Ground state of 5 logarithmic charges on the interval (0, 1) beside 2 fixed charges

5 classical unit charges move on the interval (0, 1), with the pair energy −ln|x − x′|. Each also has the energy U(x) = −ln|x| − (3/2) ln|x − 1|, from a charge 1 fixed at 0 and a charge 3/2 fixed at 1. Find the lowest energy E₀, and how close small clusters come to it from below.

Bounds are rounded outwards (lower ones down, upper ones up). Gaps come from the printed bounds.

With the order fixed, every term is convex, so the energy lies above its tangent plane and a stationary point is that sector's minimum. Following Stieltjes, let y = Π(x − x_i). The force on x_i from the other mobile charges is y″/(2y′), and must equal U′ = −1/x − (3/2)/(x − 1). So (x² − x)y″ + (5x − 2)y′ vanishes at all 5 zeros of y, and is a multiple of y. The leading power fixes the factor as 45.

The operator acts as x ↦ 5x − 2, x² ↦ 12x² − 6x, x³ ↦ 21x³ − 12x², x⁴ ↦ 32x⁴ − 20x³, x⁵ ↦ 45x⁵ − 30x⁴. Matching powers from the top, each coefficient is the one before times −30/13, −5/6, −4/11, −3/20, −2/45, so y is proportional to the shifted Jacobi polynomial 429x⁵ − 990x⁴ + 825x³ − 300x² + 45x − 2, with zeros at 0.075, 0.236, 0.451, 0.677, 0.87.

The energy needs only symmetric functions. The discriminant Π(x_i − x_j)² is 2⁴·3⁻⁴·5⁵·7⁴·11⁻⁶·13⁻⁸, while |y(0)| = 2·3⁻¹·11⁻¹·13⁻¹ and |y(1)| = 3⁻¹·7·11⁻¹·13⁻¹. So
E₀ = −3 ln 2 + 4.5 ln 3 − 2.5 ln 5 − 3.5 ln 7 + 5.5 ln 11 + 6.5 ln 13,
which lies between 21.890628 and 21.890629.

Cluster bounds, for comparison. Averaging over all subsets of m charges, E is 20/(m(m − 1)) times the mean energy of a subset in the weaker field tU, with t = (m − 1)/4. The same equation gives a subset's minimum. The last column is the gap per pair, relative to the unit coupling.
m | t | polynomial | best positions | minimum | factor | lower bound | gap
2 | 1/4 | 39x² − 36x + 4 | 0.129, 0.794 | 1.62187 | 10 | 16.218 | 57%
3 | 1/2 | 429x³ − 594x² + 216x − 16 | 0.099, 0.45, 0.835 | 5.83166 | 10/3 | 19.438 | 25%
4 | 3/4 | 6045x⁴ − 11160x³ + 6696x² − 1440x + 80 | 0.084, 0.308, 0.598, 0.857 | 12.57602 | 5/3 | 20.960 | 9.3%